Finite-size gap criteria for an AKLT chain with biaxial anisotropy

On an infinite chain with the Cartesian spin-1 states |x⟩, |y⟩, |z⟩, Ω has amplitudes ⋯A(s₁)A(s₂)⋯, where
A(x) = [[0,1], [1,0]]
A(y) = [[0,4], [−4,0]]
A(z) = [[6,0], [0,−6]]
In H = Σhᵢ, each h projects 2 adjacent sites on the kernel of their density matrix in Ω. Bound the bulk gap Δ.

All bounds are rounded outwards (lower ones down, upper ones up). The percentage width comes from the printed bounds, as does the factor after “at least”, which is rounded down.

The entries of A(s₁)A(s₂) give the 2-site states that occur in Ω:
(1,1): |xx⟩ − 4|xy⟩ + 4|yx⟩ − 16|yy⟩ + 36|zz⟩
(1,2): −6|xz⟩ − 24|yz⟩ + 6|zx⟩ + 24|zy⟩
(2,1): 6|xz⟩ − 24|yz⟩ − 6|zx⟩ + 24|zy⟩
(2,2): |xx⟩ + 4|xy⟩ − 4|yx⟩ − 16|yy⟩ + 36|zz⟩
They span 4 of 9 dimensions. Products of length 2 span all 2×2 matrices and 3 sites have exactly 4 zero-energy states. So on any longer stretch those differ only by their end indices, and Ω is the infinite chain's only one. The range of h is the orthogonal complement, spanned by these vectors:
4|xx⟩ − 2|yy⟩ − |zz⟩; 4|xx⟩ + 7|yy⟩ + 3|zz⟩
|xy⟩ + |yx⟩
|xz⟩ + |zx⟩
|yz⟩ + |zy⟩

H² is H plus anticommutators, and only those of overlapping terms can be negative. Projectors obey {h₁,h₂} ≥ −c(h₁ + h₂), where c² is the largest eigenvalue x < 1 of h₁h₂. Its distinct blocks with such an x above 0:
On the 7 states connected to |xxx⟩ h₁ and h₂ have ranks 4 and 4; (9647236x − 2405601)(4x − 1)(x − 1)² = 0; x = 1/4
On the 7 states connected to |xxy⟩ h₁ and h₂ have ranks 4 and 4; (9647236x − 1083681)(4x − 1)(x − 1)² = 0; x = 1/4
On the 7 states connected to |xxz⟩ h₁ and h₂ have ranks 4 and 4; (9647236x − 1079521)(4x − 1)(x − 1)² = 0; x = 1/4
On the 6 states connected to |xyz⟩ h₁ and h₂ have ranks 3 and 3; (4x − 1)²(x − 1) = 0; x = 1/4
So c ≤ 1/2: H² ≥ (1 − 2c)H just fails.

Finite-size criteria. Let εₘ be the least nonzero level of m consecutive terms. Here ε₂ ≥ 1/2, so for weights wⱼ the translates of (Σwⱼhⱼ)² sum to at least ε₂(Σwⱼ)²H/2, by Cauchy–Schwarz. That sum counts the products of terms n apart with weight qₙ = Σwⱼwⱼ₊ₙ. Compared with q₁H², it lacks only products of commuting terms, which are ≥ 0, and h² = h bounds its excess.
Knabe's flat weights: w = (1, 1), q = (2, 1), so H² + H ≥ (2²/2)·1/2H, which is empty unless ε₂ > 1/2.

The transfer map E(X) = ΣA(s)XA(s)ᵀ is [[36,17], [17,36]] on X₁₁,X₂₂ and [[−36,−15], [−15,−36]] on X₁₂,X₂₁. From (x + 51)(x + 21)(x − 19)(x − 53) = 0 its top eigenvalue is λ = 53, with left eigenvector L = diag(1, 1) and right R = diag(1, 1). The next in modulus is −51, so the correlation length is 26.0.

One site has density matrix [[1,0,0], [0,16,0], [0,0,36]]/53. A single mode Σₓe^(ikx)(Oₓ − ⟨O⟩)Ω is orthogonal to Ω, so Δ is at most its energy f/S, where f and S are the Fourier sums over all x of ⟨O₀†HOₓ⟩ and of the connected Cₓ = ⟨O₀†Oₓ⟩. Cₓ and S come from unrounded values. Leaving out each O that repeats a bound:
O | ⟨O⟩ | C₀, C₁, C₂ | f | k | S | Δ ≤
|x⟩⟨x| | 1/53 | 52/2809, 0, 0 | 0.019223 − 0.017800 cos k | 0 | 52/2809 | 0.0769
|x⟩⟨y| | 0 | 16/53, −16/2809, −0.00204 | 1341760/4362377 − (546624/4362377) cos k | 0 | 256/901 | 34/53
|x⟩⟨z| | 0 | 36/53, −36/2809, 0.00508 | 0.6920 + 0.2307 cos k | π | 153/212 | 0.640
|y⟩⟨y| | 16/53 | 592/2809, 0, 0 | 0.363 − 0.0585 cos k | 0 | 592/2809 | 1.45
|y⟩⟨z| | 0 | 36/53, −576/2809, 0.197 | 0.817 + 0.106 cos k | π | 612/53 | 0.0616
|z⟩⟨x| | 0 | 1/53, −36/2809, 0.00508 | 0.0103 − 0.00958 cos k | π | 13/212 | 0.325
|z⟩⟨y| | 0 | 16/53, −576/2809, 0.197 | 0.165 + 0.0176 cos k | π | 592/53 | 0.0132
|z⟩⟨z| | 36/53 | 612/2809, 0, 0 | 0.371 − 0.0652 cos k | 0 | 612/2809 | 1.41
Optimizing a plane wave of one tensor B that replaces the A's on 1, 2, 3, 4, 5 sites (8, 24, 72, 216, 648 parameters, 3 s) gives Δ ≤ 0.000740, 0.000740, 0.000740, 0.000740, 0.000740 at k = π.

The lower bounds from each length follow, but no length makes a finite-size criterion positive. A semidefinite program also finds a γ for which H² − γH splits into positive m-term pieces and positive distant products, so Δ ≥ γ.
m | largest matrix | εₘ ≥ | unknowns in the program | γ | seconds
2 | 7 | 1/2 | 6 | none | 0.01
3 | 21 | 0.2932 | 78 | 0.000482 | 0.04
4 | 61 | 0.1914 | 780 | 0.000644 | 0.4
5 | 183 | 0.1345 | 7260 | 0.000703 | 60
6 | 547 | 0.0996 | – | not run | 0.8

So 0.000703 ≤ Δ ≤ 0.000740, a width of 5.0% of the upper bound. The level ε₆ exceeds Δ by a factor of at least 134.

Multiplying A(x) by t and rebuilding h gives these brackets, from γ on 4 terms and B on 4 sites:
t | correlation length | Δ
1/3 | 234 | 0.00000794 to 0.00000914
1/2 | 104 | 0.0000402 to 0.0000463
1 | 26.0 | 0.000644 to 0.000740
2 | 6.49 | 0.0103 to 0.0118
3 | 2.86 | 0.0524 to 0.0575